FHe⁹⁺ at a bond length of 0.09: a two-sided bound from Temple's inequality, with a James–Coolidge function

Electrons 1 and 2 move around two fixed nuclei on the z axis: A, of charge 9, at z = −0.045, and B, of charge 2, at z = 0.045. Electron 1's distances from them are a₁ and b₁, electron 2's are a₂ and b₂, u is the distance between the electrons, and ∇ acts on the coordinates of both. E is the ground-state energy. In atomic units, without the constant Coulomb energy between A and B,
  H = −∇²/2 + V, with V = −9/a₁ − 9/a₂ − 2/b₁ − 2/b₂ + 1/u.
The task is to bound E from both sides, without a basis set. Proved bounds are rounded outwards at each step, starting from unrounded values, and the window comes from the printed bounds.

Use the prolate spheroidal coordinates λ₁ = (a₁ + b₁)/0.09 and μ₁ = (a₁ − b₁)/0.09, let p₁ = λ₁² − μ₁², and likewise for electron 2, so that V = 1/u − 2200λ₁/(9p₁) − 2200λ₂/(9p₂) + 1400μ₁/(9p₁) + 1400μ₂/(9p₂). The ground state is unique and positive, so it is a function of λ₁, μ₁, λ₂, μ₂ and u that is symmetric in 1 and 2. With Δ = ∇²,
  |∇λ₁|² = 40000(λ₁² − 1)/(81p₁), |∇μ₁|² = 40000(1 − μ₁²)/(81p₁), |∇u|² = 2, Δλ₁ = 80000λ₁/(81p₁), Δμ₁ = −80000μ₁/(81p₁), Δu = 4/u,
  ∇λ₁·∇u = (λ₁(p₁ − λ₂² − μ₂² + 40000u²/81) + 2λ₂μ₁μ₂)/(2up₁),
  ∇μ₁·∇u = −(μ₁(−p₁ − λ₂² − μ₂² + 40000u²/81) + 2λ₁λ₂μ₂)/(2up₁),
and likewise with 1 and 2 exchanged. The other products of gradients are 0.

Let E₁ be the next level among states of this form. On these states (H − E)(H − E₁) ≥ 0, as no level lies between. For a trial state with mean ⟨H⟩ < E₁ and variance σ² = ⟨H²⟩ − ⟨H⟩², that gives
  ⟨H⟩ − σ²/(E₁ − ⟨H⟩) ≤ E ≤ ⟨H⟩ (Temple's inequality).
E₁ may be replaced by a proved lower bound that is still above ⟨H⟩, but not by a variational estimate, which is too high. So first bound E₁ from below.

Leaving out the repulsion can only lower each level, and leaves sums of two orbital energies. The two orbitals have opposite angular momenta about the axis, and a larger angular momentum costs more. The lowest such state of this form is 1σ², and every other is at least as high as 1σ2σ or 1π².

To bound the orbital energies from below, let T = (k² − ∇²)/2 for one electron, and let −U be its attraction to the nuclei. By the Birman–Schwinger principle, it has as many levels below −k²/2 as kT⁻¹U has eigenvalues above k. For one nucleus of charge Z, that operator's eigenvalues are Z/n, and its eigenfunctions are the Sturmians of shell n, which are hydrogen-like orbitals that all have the exponent k. Keep the shells n ≤ N on each nucleus, and raise its other eigenvalues to Z/(N + 1). The result is the constant 11/(N + 1) plus an operator of finite rank, whose eigenvalues come from the Sturmians' overlaps, such as (1 + kR) exp(−kR) for two 1s Sturmians a distance R apart. Solving for k, separately for each parity in x and y, gives these lower bounds:
  orbital | N = 1 | N = 2 | N = 3
  1σ | −56.40 | −55.97 | −55.87
  2σ | −15.96 | −15.46 | −15.43
  1π | −15.14 | −15.02 | −15.00
Those for N = 3 were verified in interval arithmetic. They give −71.30 for 1σ2σ and −30.00 for 1π², which proves E₁ ≥ −71.3.

Now take ψ = P exp(−S), with P a polynomial and S = α(λ₁ + λ₂) + β(μ₁ + μ₂). Then
  Hψ = (WP + ∇S·∇P − ΔP/2) exp(−S), with W = V + ΔS/2 − |∇S|²/2.
If every term of P has a factor 1 + u/2 or u², the pole 1/u cancels. The variance is the mean square of Hψ/ψ − ⟨H⟩, the deviation of the local energy. The tables of regions show where that is large, but do not steer the search. Each round screens the unused terms in a fixed list of 46, with rough integrals and exponents. It shortlists the three that look best and, at random, up to three that look poorer, optimizes these more accurately, and keeps whichever gives the least σ². From round 4 on, it also keeps the runner-up, not counting near-ties, if that cuts σ² by a further 12% or so. For each state that is kept, P is optimized again after S is rounded. These rounds are only computed, and the last state is then treated rigorously.

Start with S = 0.465(λ₁ + λ₂) + 0.329(μ₁ + μ₂) and P = 1 + u/2.
Then ⟨H⟩ ≈ −105.27 and σ² ≈ 23. Temple's correction is about 23/34 ≈ 0.68.

Round 1. Of five regions, which may overlap, these have the largest shares of the variance:
  region | probability | share of σ² | mean deviation there
  u < 0.1 | 11% | 24% | −2
  an electron within 0.05 of a nucleus | 20% | 70% | within ±0.5
  μ₁μ₂ > 0.4 | 13% | 24% | −4
With the parameters that minimize σ² for each shortlisted term:
  term | its coefficient | ⟨H⟩ | σ²
  (1 + u/2)(μ₁ + μ₂) | no gain (meaning under about 1%)
  (1 + u/2)(λ₁μ₂² + λ₂μ₁²) | 0.0038 | −105.28 | 10.1
  u²(λ₁²μ₂ + λ₂²μ₁) | no gain
  (1 + u/2)(μ₁² + μ₂²) | 0.019 | −105.28 | 6.01
  (1 + u/2)(λ₁μ₁² + λ₂μ₂²) | 0.013 | −105.27 | 10.2
Keep (1 + u/2)(μ₁² + μ₂²). Rounded, S = 0.46(λ₁ + λ₂) + 0.32(μ₁ + μ₂) and P = (1 + u/2)(1 + 0.02(μ₁² + μ₂²)).
Then ⟨H⟩ ≈ −105.28 and σ² ≈ 6.2. Temple's correction is about 6.2/34 ≈ 0.18.

Round 2. Of five regions, which may overlap, these have the largest shares of the variance:
  region | probability | share of σ² | mean deviation there
  u < 0.1 | 10% | 27% | −3.1
  an electron within 0.05 of a nucleus | 20% | 29% | −0.2
  μ₁μ₂ > 0.4 | 14% | 19% | −1.5
With the parameters that minimize σ² for each shortlisted term:
  term | its coefficient | ⟨H⟩ | σ²
  u³(μ₁³ + μ₂³) | 0.059 | −105.28 | 5.92
  u³ | −0.79 | −105.30 | 3.94
  u² | −0.59 | −105.31 | 1.63
  u²(λ₁ + λ₂) | −0.036 | −105.30 | 3.90
  u²(μ₁² + μ₂²) | −0.057 | −105.29 | 5.74
Keep u². Rounded, S = 0.457(λ₁ + λ₂) + 0.319(μ₁ + μ₂) and P = (1 + u/2)(1 + 0.02(μ₁² + μ₂²)) − 0.6u².
Then ⟨H⟩ ≈ −105.31 and σ² ≈ 1.6. Temple's correction is about 1.6/34 ≈ 0.047.

Round 3. Of five regions, which may overlap, these have the largest shares of the variance:
  region | probability | share of σ² | mean deviation there
  u < 0.1 | 11% | 25% | −1.0
  an electron within 0.05 of a nucleus | 20% | 45% | −0.1
  μ₁μ₂ > 0.4 | 14% | 20% | within ±0.05
With the parameters that minimize σ² for each shortlisted term:
  term | its coefficient | ⟨H⟩ | σ²
  u³(λ₁ + λ₂) | 0.025 | −105.31 | 1.37
  u²(μ₁² + μ₂²) | no gain
  u⁴ | 0.59 | −105.31 | 1.34
  u³ | 0.66 | −105.31 | 1.21
Keep u³. Rounded, S = 0.457(λ₁ + λ₂) + 0.318(μ₁ + μ₂) and P = (1 + u/2)(1 + 0.02(μ₁² + μ₂²)) − 0.9u² + 0.7u³.
Then ⟨H⟩ ≈ −105.31 and σ² ≈ 1.2. Temple's correction is about 1.2/34 ≈ 0.035.

Round 4. Of five regions, which may overlap, these have the largest shares of the variance:
  region | probability | share of σ² | mean deviation there
  u < 0.1 | 11% | 22% | −0.1
  an electron within 0.05 of a nucleus | 20% | 54% | within ±0.05
  μ₁μ₂ > 0.4 | 14% | 20% | 0.1
With the parameters that minimize σ² for each shortlisted term:
  term | its coefficient | ⟨H⟩ | σ²
  u²(λ₁λ₂μ₁ + λ₁λ₂μ₂) | no gain
  u²(λ₁μ₂ + λ₂μ₁) | no gain
  λ₁λ₂(1 + u/2) | −0.00058 | −105.314 | 1.08
  (1 + u/2)(μ₁³ + μ₂³) | 0.0021 | −105.313 | 1.03
One more, within 2% of the best, is left out of the table.
The table's best two together give σ² ≈ 0.902.
Keep (1 + u/2)(μ₁³ + μ₂³) and λ₁λ₂(1 + u/2). Rounded, S = 0.454(λ₁ + λ₂) + 0.32(μ₁ + μ₂) and P = (1 + u/2)(1 + 0.02(μ₁² + μ₂²) + 0.002(μ₁³ + μ₂³) − 0.0006λ₁λ₂) − 0.94u² + 0.8u³.
Then ⟨H⟩ ≈ −105.314 and σ² ≈ 0.93. Temple's correction is about 0.93/34 ≈ 0.027.

Round 5. Of five regions, which may overlap, these have the largest shares of the variance:
  region | probability | share of σ² | mean deviation there
  u < 0.1 | 11% | 24% | −0.4
  an electron within 0.05 of a nucleus | 20% | 50% | −0.2
  μ₁μ₂ > 0.4 | 14% | 27% | 0.2
With the parameters that minimize σ² for each shortlisted term:
  term | its coefficient | ⟨H⟩ | σ²
  u²(λ₁λ₂μ₁ + λ₁λ₂μ₂) | no gain
  u⁴ | −0.90 | −105.315 | 0.828
  u²(μ₁² + μ₂²) | −0.024 | −105.314 | 0.852
One more, within 2% of the best, is left out of the table.
Keep u⁴. Rounded, S = 0.454(λ₁ + λ₂) + 0.32(μ₁ + μ₂) and P = (1 + u/2)(1 + 0.02(μ₁² + μ₂²) + 0.002(μ₁³ + μ₂³) − 0.0007λ₁λ₂) − 1.1u² + 1.6u³ − 0.9u⁴.
Then ⟨H⟩ ≈ −105.315 and σ² ≈ 0.85. Temple's correction is about 0.85/34 ≈ 0.025.

Round 6. With the parameters that minimize σ² for each shortlisted term:
  term | its coefficient | ⟨H⟩ | σ²
  (1 + u/2)(λ₁μ₁ + λ₂μ₂) | 0.0017 | −105.316 | 0.756
  u²(μ₁² + μ₂²) | −0.025 | −105.315 | 0.775
  u²(λ₁μ₁² + λ₂μ₂²) | no gain
One more, within 2% of the best, is left out of the table.
Keep (1 + u/2)(λ₁μ₁ + λ₂μ₂). Rounded, S = 0.453(λ₁ + λ₂) + 0.321(μ₁ + μ₂) and P = (1 + u/2)(1 + 0.021(μ₁² + μ₂²) + 0.002(μ₁³ + μ₂³) − 0.0007λ₁λ₂ + 0.002(λ₁μ₁ + λ₂μ₂)) − 1.1u² + 1.6u³ − 0.9u⁴.
Then ⟨H⟩ ≈ −105.315 and σ² ≈ 0.78. Temple's correction is about 0.78/34 ≈ 0.023.

Round 7. Of five regions, which may overlap, these have the largest shares of the variance:
  region | probability | share of σ² | mean deviation there
  u < 0.1 | 11% | 22% | −0.2
  an electron within 0.05 of a nucleus | 20% | 51% | −0.2
  μ₁μ₂ > 0.4 | 14% | 27% | within ±0.05
With the parameters that minimize σ² for each shortlisted term:
  term | its coefficient | ⟨H⟩ | σ²
  (1 + u/2)(λ₁μ₁μ₂ + λ₂μ₁μ₂) | no gain
  u²(λ₁ + λ₂) | 0.025 | −105.316 | 0.692
  u²(μ₁³ + μ₂³) | no gain
  u²(λ₁²μ₂ + λ₂²μ₁) | no gain
  λ₁λ₂u² | 0.0027 | −105.316 | 0.707
One more, within 2% of the best, is left out of the table.
Keep u²(λ₁ + λ₂). Rounded, S = 0.453(λ₁ + λ₂) + 0.321(μ₁ + μ₂) and P = (1 + u/2)(1 + 0.02(μ₁² + μ₂²) + 0.002(μ₁³ + μ₂³) − 0.001λ₁λ₂ + 0.0017(λ₁μ₁ + λ₂μ₂)) − 1.2u² + 1.3u³ − u⁴ + 0.024u²(λ₁ + λ₂).
Then ⟨H⟩ ≈ −105.316 and σ² ≈ 0.71. Temple's correction is about 0.71/34 ≈ 0.021.

Round 8. With the parameters that minimize σ² for each shortlisted term:
  term | its coefficient | ⟨H⟩ | σ²
  (1 + u/2)(λ₁² + λ₂²) | −0.00034 | −105.316 | 0.626
  u²(λ₁μ₁ + λ₂μ₂) | no gain
  (1 + u/2)(λ₁²λ₂ + λ₁λ₂²) | −0.000088 | −105.316 | 0.608
  u²(μ₁² + μ₂²) | −0.024 | −105.316 | 0.645
Keep (1 + u/2)(λ₁²λ₂ + λ₁λ₂²). Rounded, S = 0.454(λ₁ + λ₂) + 0.321(μ₁ + μ₂) and P = (1 + u/2)(1 + 0.021(μ₁² + μ₂²) + 0.002(μ₁³ + μ₂³) − 0.00005λ₁λ₂ + 0.002(λ₁μ₁ + λ₂μ₂) − 0.00008(λ₁²λ₂ + λ₁λ₂²)) − 1.2u² + u³ − 0.9u⁴ + 0.04u²(λ₁ + λ₂).
Then ⟨H⟩ ≈ −105.316 and σ² ≈ 0.62. Temple's correction is about 0.62/34 ≈ 0.018.

Round 9. Of five regions, which may overlap, these have the largest shares of the variance:
  region | probability | share of σ² | mean deviation there
  u < 0.1 | 11% | 21% | −0.2
  an electron within 0.05 of a nucleus | 20% | 48% | −0.2
  μ₁μ₂ > 0.4 | 14% | 26% | within ±0.05
With the parameters that minimize σ² for each shortlisted term:
  term | its coefficient | ⟨H⟩ | σ²
  u²(μ₁² + μ₂²) | −0.021 | −105.316 | 0.572
  u²(λ₁²μ₂ + λ₂²μ₁) | no gain
Two more, within 2% of the best, are left out of the table.
Keep u²(μ₁² + μ₂²). Rounded, S = 0.454(λ₁ + λ₂) + 0.321(μ₁ + μ₂) and P = (1 + u/2)(1 + 0.021(μ₁² + μ₂²) + 0.002(μ₁³ + μ₂³) − 0.00005λ₁λ₂ + 0.002(λ₁μ₁ + λ₂μ₂) − 0.00009(λ₁²λ₂ + λ₁λ₂²)) − 1.2u² + 1.1u³ − 0.9u⁴ + 0.037u²(λ₁ + λ₂) − 0.02u²(μ₁² + μ₂²).
Then ⟨H⟩ ≈ −105.316 and σ² ≈ 0.59. Temple's correction is about 0.59/34 ≈ 0.017.

Round 10. With the parameters that minimize σ² for each shortlisted term:
  term | its coefficient | ⟨H⟩ | σ²
  (1 + u/2)(λ₁μ₂ + λ₂μ₁) | −0.00036 | −105.316 | 0.549
  (1 + u/2)(λ₁μ₂² + λ₂μ₁²) | no gain
  u⁴(μ₁ + μ₂) | no gain
  λ₁λ₂u² | 0.0036 | −105.316 | 0.543
  (1 + u/2)(λ₁λ₂μ₁ + λ₁λ₂μ₂) | −0.00026 | −105.316 | 0.529
Keep (1 + u/2)(λ₁λ₂μ₁ + λ₁λ₂μ₂). Rounded, S = 0.454(λ₁ + λ₂) + 0.321(μ₁ + μ₂) and P = (1 + u/2)(1 + 0.022(μ₁² + μ₂²) + 0.0021(μ₁³ + μ₂³) − 0.00008λ₁λ₂ + 0.003(λ₁μ₁ + λ₂μ₂) − 0.00009(λ₁²λ₂ + λ₁λ₂²) − 0.0003(λ₁λ₂μ₁ + λ₁λ₂μ₂)) − 1.2u² + 1.1u³ − 0.9u⁴ + 0.038u²(λ₁ + λ₂) − 0.023u²(μ₁² + μ₂²).
Then ⟨H⟩ ≈ −105.316 and σ² ≈ 0.55. Temple's correction is about 0.55/34 ≈ 0.016.
One more round still finds a gain, but only 10 rounds were planned, so stop here.

For the last state kept, Neumann's expansion of 1/u reduces the integrals to one dimension, where they were enclosed in interval arithmetic. One term of (Hψ)² has a factor 1/u², which that expansion can't treat. It is the square of a vector's component along the line between the electrons, and where they are close it was bounded by the whole vector's square, which adds a little to the variance. The result is ⟨H⟩ ≈ −105.31603 and σ² ≤ 0.550. Temple's correction is at most 0.550/34.0 ≤ 0.0162, which proves −105.3323 ≤ E ≤ −105.3160, a window of 0.016.